Bounds on the strength of the ¹A₁ → ¹B₂ line of 2H-1,2,3-triazole

2H-1,2,3-Triazole, C₂H₃N₃, is the planar ring N–NH–N–CH–CH, numbered 1 to 5 in that order. The ring atoms lie on a circle in the yz plane, with z pointing from its centre to N2 and numbers increasing from +z towards +y, and outside bonds are radial. Its bonds, and their symmetric copies, are N1–N2 = 1.32, N3–C4 = 1.32, C4–C5 = 1.43, N–H = 1.01 and C–H = 1.09 Å. Ĥ is the Coulomb Hamiltonian of 6 π electrons (30 more are frozen) in 5 orbitals: π₁² π₂² π₃² of Hartree–Fock (RHF) in cc-pVDZ, and the 2 virtual π combinations closest to the STO-3G space. Its rounded integrals define a finite-basis problem, not the continuum one. Energies are in mEh, with totals counted from E(RHF) = −240.788 Eh. The Fock levels are π₁ −646 (44% on N2), π₂ −393 (38% each on N1 and N3), π₃ −379 (35% on N2), π₄ 231 (30% each on N1 and N3) and π₅ 325 (38% each on C4 and C5). Percentages are uncertified weights of orbitals on atoms and, below, of vectors in excitations i → a of the RHF determinant (only the largest are listed). The active orbitals are then relaxed to minimize the mean energy of the two states below (CASSCF), and keep their names.

ψ₀ is the lowest of 28 ¹A₁ states and ψ₁ the lowest of 22 ¹B₂ states (in C₂v), ω above it. Bound T = |⟨ψ₁|Σy|ψ₀⟩|, with the sum over electrons, in bohr, and this component's oscillator strength f = ⅔ωT² (ω in Eh), given sharp floors under the next level of each symmetry. The trial pairs φ₀, φ₁ start from the determinant with RHF's occupations and its best combination of single excitations (rank 0/1), and are improved by the Ritz method in their Krylov spaces. Bounds are rounded outwards. Widths are taken from the printed bounds; other table entries, intermediate steps and diagnostics use unrounded values.

As an exception, the bounds on f come from the printed ones on T and ω. The sines s₀ and s₁ and the margin e are rounded up, and the percentage after “at least” down.

ψ₁ is 52% π₂ → π₄, 32% π₃ → π₅ and 5.6% π₂ π₃ → π₄². The second levels, rounded down and proved by untimed Cholesky factorizations, are β = 208 for ¹A₁ (53% π₃ → π₄) and 344 for ¹B₂ (54% π₃ → π₅). Filling the highest eigenvalues of y in these orbitals, 2.02, 1.42 and 0, with 6 electrons gives ‖Σy‖ ≤ 6.9.

A trial state with mean energy E and spread σ is within an angle tan θ ≤ σ/(β − E) of its target; call the resulting sines s₀ and s₁. Let t = |⟨φ₁|Σy|φ₀⟩|, and let Δ_j = √(‖Σy φ_j‖² − t²) be the size of whatever else the operator makes of φ_j. Splitting each ψ along and across its φ, Cauchy–Schwarz puts T within e = s₁Δ₀ + s₀Δ₁ + s₀s₁‖Σy‖ of t cos θ₀ cos θ₁.

At Krylov 8, tan θ₀ ≤ 0.2264/(208 + 53.3208) and tan θ₁ ≤ 2.324/(344 − 280.9801), so s₀ = 0.000867 and s₁ = 0.0369. There t = 0.1481, Δ₀ = 1.72 (52% π₃ → π₅ and 39% π₂ → π₄) and Δ₁ = 1.72 (25% π₁ → π₄ and 24% π₂² → π₄²). So e = 0.0369×1.72 + 0.000867×1.72 + 0.000867×0.0369×6.9 ≈ 0.0652, and T lies between 0.9993×0.1481 − e and 0.1481 + e, in [0.08, 0.22]. Temple's corrections σ²/(β − E) are 0.000196 and 0.0857, which put ω in [334.215, 334.302] about E₁ − E₀ = 334.3009.
trial pair | dimensions | ms | t | Δ₀ | Δ₁ | s₀ | s₁ | T | ω | f
rank 0/1 | 1/3 | 0.4 | 0.3136 | 2.02 | 1.93 | 0.709 | 1.00 | [0, 8.6] | [−3763201, 552] | ≤ 28
Krylov 2 | 2/2 | 0.3 | 0.2063 | 1.75 | 1.67 | 0.269 | 0.902 | [0, 4.0] | [155, 369] | [0, 4.0]
Krylov 4 | 4/4 | 0.7 | 0.1397 | 1.72 | 1.65 | 0.0436 | 0.478 | [0, 1.2] | [318, 337] | [0, 0.33]
Krylov 6 | 6/6 | 1 | 0.1347 | 1.72 | 1.71 | 0.00523 | 0.0974 | [0, 0.32] | [333.77, 334.39] | [0, 0.023]
Krylov 8 | 8/8 | 1 | 0.1481 | 1.72 | 1.72 | 0.000867 | 0.0369 | [0.08, 0.22] | [334.215, 334.302] | [0.0014, 0.0108]

At Krylov 8, 97% of e comes from the upper state's angle alone; the upper state is 63 below its β, and the lower one 261. T's interval, of first order in the errors, is 93% of its middle wide, while ω's, of second order, is 0.026%. This space has no diffuse or outer correlating orbitals, so the real line can lie far from the model's. The starting pair gives f = 0.0225, at least 108% too high.